Casimir bounds for Ni₁₀Cr₄ as a 14-site fragment of the face-centred cubic lattice

Sites 1, 5, 10, 14 are Cr³⁺ (s = 3/2); sites 2, 3, 4, 6, 7, 8, 9, 11, 12, 13 are Ni²⁺ (s = 1). H = Σ J Sᵢ·Sⱼ over 24 bonds (model values, cm⁻¹):
J = 8 on 1–2, 1–4, 2–3, 2–4, 2–8, 3–5, 3–8, 3–9, 4–6, 4–8, 5–9, 6–7, 6–10, 6–12, 7–11, 7–12, 7–13, 8–9, 9–11, 10–12, 11–13, 11–14, 12–13, 13–14
Bound E₀, the lowest of its 1.5×10⁷ energies, by splitting H into solvable pieces.

Bounds, including those in the coupled state's steps, are rounded outwards (lower ones down, upper ones up). Gaps, the slack and its shares come from the printed numbers.

If H is a sum of pieces, E₀ is at least the sum of their lowest eigenvalues. S(A) sums the spins on the sites A, so S(A)² = Σ s(s+1) + 2Σ Sᵢ·Sⱼ. Two such spins of sizes a and b, coupled to c (written a ⊗ b → c), have S(A)·S(B) = [c(c+1) − a(a+1) − b(b+1)]/2. Images are under the 4 symmetries generated by (1 5)(2 3)(4 9)(6 11)(10 14)(12 13) and (1 10)(2 12)(3 13)(4 6)(5 14)(7 8)(9 11).

Minimizing each bond, E₀ ≥ −8×8×1×(3/2 + 1) − 16×8×1×(1 + 1) = −416. That would need S₂·S(1,3,4,8) = −2.5 − 3×2 = −8.5, below its minimum −5.5.

A star is a site with some of its neighbours. A linear program shares the couplings among stars:
  4 S₂·S(1,3,4,8) ≥ −4×1×(9/2 + 1) = −22; likewise S₃·S(2,5,8,9), S₁₂·S(6,7,10,13) and S₁₃·S(7,11,12,14)
  4 S₄·S(1,2,6,8) ≥ −4×1×(9/2 + 1) = −22; likewise S₆·S(4,7,10,12), S₉·S(3,5,8,11) and S₁₁·S(7,9,13,14)
  4 S₇·S(6,11,12,13) ≥ −4×1×(4 + 1) = −20; likewise S₈·S(2,3,4,9)
  4 S₁·S(2,4) ≥ −4×(3/2)×(2 + 1) = −18; likewise S₅·S(3,9), S₁₀·S(6,12) and S₁₄·S(11,13)
Pairs in several pieces get their full J: 2×4 = 8 on 1–2, 1–4, 2–3, 2–4, 2–8, 4–6, 4–8 (and pairs equivalent by symmetry). So E₀ ≥ −4×22 − 4×22 − 2×20 − 4×18 = −288. No weights do better: ⟨Sᵢ·Sⱼ⟩ = −2 on 1–2, 3–5, 10–12, 13–14; −2.5 on 1–4, 5–9, 6–10, 11–14; −1 on 2–3, 2–4, 3–9, 4–6, 4–8, 6–7, 6–12, 7–11, 8–9, 9–11, 11–13, 12–13; −1.5 on 2–8, 3–8, 7–12, 7–13 obeys all such inequalities at this energy. But it makes S(1,2,4)² = 7.75 + 2×(−2 − 2.5 − 1) = −3.25, below its minimum 0.75.

Adding triangles:
  4 S(1,2,4)² ≥ 4×(1/2)×(3/2) = 3; likewise S(3,5,9)², S(6,10,12)² and S(11,13,14)²
  4 S(2,3,8)² ≥ 0; likewise S(7,12,13)²
  4 S₄·S(6,8) ≥ −4×1×(2 + 1) = −12; likewise S₆·S(4,7), S₉·S(8,11) and S₁₁·S(7,9)
  4 S₇·S(6,11) ≥ −4×1×(2 + 1) = −12; likewise S₈·S(4,9)
Pairs in several pieces get their full J: 2×4 = 8 on 4–6, 4–8 (and pairs equivalent by symmetry). Subtract the squares' s(s+1) terms, 16×3.75 + 56×2 = 172. So E₀ ≥ 4×3 − 4×12 − 2×12 − 172 = −232. Bicliques such as S(1,8)·S(2,4) gain nothing.

S(A)², S(B)² and S(A)·S(B) commute, so mixed pieces are solvable too, bonded or not:
  (12/7) S₂·S(1,3,4,8) + (12/35) S(1,3,4,8)² is least at 1 ⊗ 5/2 → 3/2: (12/7)×(−7/2) + (12/35)×(35/4) = −3 [4 images]
  (24/5) S₄·S(1,2,6,8) + (24/35) S(1,2,6,8)² is least at 1 ⊗ 7/2 → 5/2: (24/5)×(−9/2) + (24/35)×(63/4) = −54/5 [4 images]
  −(48/35) S₄·S(6,7,10,12) + (16/35) S(6,7,10,12)² is least at 1 ⊗ 3/2 → 5/2: −(48/35)×(3/2) + (16/35)×(15/4) = −12/35 [4 images]
  (16/7) S₇·S(6,11,12,13) + (2/7) S(6,11,12,13)² is least at 1 ⊗ 4 → 3: (16/7)×(−5) + (2/7)×20 = −40/7 [2 images]
  −(44/35) S(1,4)·S(3,8) + (18/35) S(1,4)² + (13/35) S(3,8)² is least at 3/2 ⊗ 2 → 7/2: −(44/35)×3 + (18/35)×(15/4) + (13/35)×6 = 27/70 [4 images]
  2 S₂·S(1,3,8) + (2/7) S(1,3,8)² is least at 1 ⊗ 7/2 → 5/2: 2×(−9/2) + (2/7)×(63/4) = −9/2 [4 images]
  (4/7) S₄·S(1,6,8) ≥ −(4/7)×1×(7/2 + 1) = −18/7; likewise S₆·S(4,7,10), S₉·S(5,8,11) and S₁₁·S(7,9,14)
  −(16/7) S₇·S(10,12) + S(10,12)² is least at 1 ⊗ 1/2 → 3/2: −(16/7)×(1/2) + (3/4) = −11/28 [4 images]
  −(4/7) S₄·S₉ ≥ −(4/7)×1×1 = −4/7; likewise S₆·S₁₁
Pairs in several pieces get their full J: 2×2 + 12/7 + 48/35 + 32/35 = 8 on 1–2; 24/35 + 4/7 − 44/35 = 0 on 1–3, 2–9; 24/5 + 36/35 + 32/35 + 24/35 + 4/7 = 8 on 1–4; 48/35 − 48/35 = 0 on 1–6, 2–6, 4–7; 48/35 + 32/35 + 24/35 + 4/7 − 44/35 − 16/7 = 0 on 1–8; 2×2 + 2×12/7 + 4/7 = 8 on 2–3; 24/5 + 12/7 + 32/35 + 4/7 = 8 on 2–4; 16/7 + 2 + 12/7 + 48/35 + 32/35 + 26/35 + 24/35 + 4/7 − 16/7 = 8 on 2–8; 2×24/5 + 2×4/7 − 2×48/35 = 8 on 4–6; 24/5 + 16/7 + 32/35 + 24/35 + 4/7 − 44/35 = 8 on 4–8; 4/7 − 4/7 = 0 on 4–9 (and pairs equivalent by symmetry). Subtract the squares' s(s+1) terms, (220/7)×2 + (92/7)×(15/4) = 785/7. So E₀ ≥ −4×3 − 4×54/5 − 4×12/35 − 2×40/7 + 4×27/70 − 4×9/2 − 4×18/7 − 4×11/28 − 2×4/7 − 785/7 = −1048/5.

Any state's mean energy bounds E₀ from above. A collinear state with 2, 3, 4, 7, 9, 10, 14 down frustrates 2–3, 2–4, 3–9, 6–12, 11–13, 12–13 and gives −8×12 − 10×8 + 6×8 = −128. In a coupled state Sᵢ acts as gᵢS(A) (projection theorem), with g = 1 at first. Joining A to B adds the energy K times the product S(A)·S(B), where K = Σ J gᵢgⱼ over the bonds between them:
  Align S(1,8) to 5/2: g = 2/5 for s = 1 and 3/5 for s = 3/2.
  Align S(7,14) to 5/2: g = 2/5 for s = 1 and 3/5 for s = 3/2.
  S(1,8) with S₂, 5/2 ⊗ 1 → 3/2: product (3.75 − 8.75 − 2)/2 = −3.5, K = 8×(3/5) + 8×(2/5) = 8, energy −28; g scales by (8.75 − 3.5)/3.75 = 7/5 and −2/5.
  S₁₀ with S₁₂, 3/2 ⊗ 1 → 1/2: product (0.75 − 3.75 − 2)/2 = −2.5, K = 8, energy −20; g scales by (3.75 − 2.5)/0.75 = 5/3 and −2/3.
  S(7,14) with S₁₃, 5/2 ⊗ 1 → 3/2: product (3.75 − 8.75 − 2)/2 = −3.5, K = 8×(2/5) + 8×(3/5) = 8, energy −28; g scales by (8.75 − 3.5)/3.75 = 7/5 and −2/5.
  S(7,13,14) with S₉, 3/2 ⊗ 1 → 5/2: product (8.75 − 3.75 − 2)/2 = 1.5, K = 0, energy 0; g scales by (3.75 + 1.5)/8.75 = 3/5 and 2/5.
  S₃ with S₅, 1 ⊗ 3/2 → 1/2: product (0.75 − 2 − 3.75)/2 = −2.5, K = 8, energy −20; g scales by (2 − 2.5)/0.75 = −2/3 and 5/3.
  S(1,2,8) with S₆, 3/2 ⊗ 1 → 5/2: product (8.75 − 3.75 − 2)/2 = 1.5, K = 0, energy 0; g scales by (3.75 + 1.5)/8.75 = 3/5 and 2/5.
  S(1,2,6,8) with S₄, 5/2 ⊗ 1 → 3/2: product (3.75 − 8.75 − 2)/2 = −3.5, K = 8×(63/125) + 8×(−6/25) + 8×(2/5) + 8×(42/125) = 8, energy −28; g scales by (8.75 − 3.5)/3.75 = 7/5 and −2/5.
  S(1,2,4,6,8) with S(3,5), 3/2 ⊗ 1/2 → 2: product (6 − 3.75 − 0.75)/2 = 0.75, K = 8×(−2/3)×(−42/125) + 8×(−2/3)×(294/625) = −0.7168, energy −0.5376; g scales by (3.75 + 0.75)/6 = 3/4 and 1/4.
  S(1…6,8) with S(10,12), 2 ⊗ 1/2 → 3/2: product (3.75 − 6 − 0.75)/2 = −1.5, K = 8×(21/50)×(5/3) + 8×(−2/3)×(21/50) = 3.36, energy −5.04; g scales by (6 − 1.5)/3.75 = 6/5 and −1/5.
  S(1…6,8,10,12) with S₁₁, 3/2 ⊗ 1 → 5/2: product (8.75 − 3.75 − 2)/2 = 1.5, K = 0, energy 0; g scales by (3.75 + 1.5)/8.75 = 3/5 and 2/5.
  S(1…6,8,10,11,12) with S(7,9,13,14), 5/2 ⊗ 5/2 → 0: product (0 − 8.75 − 8.75)/2 = −8.75, K > 5.46314, energy < −47.8024.
So E₀ ≤ −3×28 − 2×20 − 0.5376 − 5.04 − 47.8024 = −177.38, with S = 0.

method | certified E₀ | relative gap to −189.83
24 bonds | ≥ −416.00 | 119%
+ 114 stars | ≥ −288.00 | 52%
+ 10 triangles | ≥ −232.00 | 22%
+ 8 bicliques | ≥ −232.00 | 22%
32 pieces as above | ≥ −209.60 | 10%
best mixed pieces found on pairs, ≤ 6 connected sites, stars or bicliques (0.3 s) | ≥ −209.15 | 10%
SDP, ⟨O†O⟩ ≥ 0 for O linear in the spins (28 moments, <0.1 s) | ≥ −265.18 | 40%
SDP, O quadratic (1127 moments, 2 s) | ≥ −194.58 | 2.5%
collinear | ≤ −128.00 | 33%
coupled | ≤ −177.38 | 6.6%
matrix-product state (80 multiplets kept, S = 0, 1 s) | ≤ −189.83 | 0

Uncertified ⟨Sᵢ·Sⱼ⟩, averaged over images, in the matrix-product state (coupled state in brackets): −2.30 (−2.30) on 1–2, −1.66 (−1.41) on 1–4, −0.30 (0.17) on 2–3, 0.72 (0.63) on 2–4, −0.76 (−0.82) on 2–8, −1.15 (−1.40) on 4–6, −1.21 (−1.03) on 4–8. The last split's slack, −189.83 + 209.6 = 19.77, divides among its pieces by how far their means in that state (from unrounded correlations) exceed their minima:
piece | mean | minimum | share with images
−(44/35) S(1,4)·S(3,8) + (18/35) S(1,4)² + (13/35) S(3,8)² | 1.69 | 27/70 | 26%
−(48/35) S₄·S(6,7,10,12) + (16/35) S(6,7,10,12)² | 0.53 | −12/35 | 18%
−(16/7) S₇·S(10,12) + S(10,12)² | 0.42 | −11/28 | 16%
4.8 S₄·S(1,2,6,8) + (24/35) S(1,2,6,8)² | −10.15 | −10.8 | 13%
(12/7) S₂·S(1,3,4,8) + (12/35) S(1,3,4,8)² | −2.56 | −3 | 9%
(4/7) S₄·S(1,6,8) | −2.30 | −18/7 | 5%
2 S₂·S(1,3,8) + (2/7) S(1,3,8)² | −4.23 | −4.5 | 5%
(16/7) S₇·S(6,11,12,13) + (2/7) S(6,11,12,13)² | −5.20 | −40/7 | 5%
−(4/7) S₄·S₉ | −0.43 | −4/7 | 1%
Rounding makes the shares total 98%.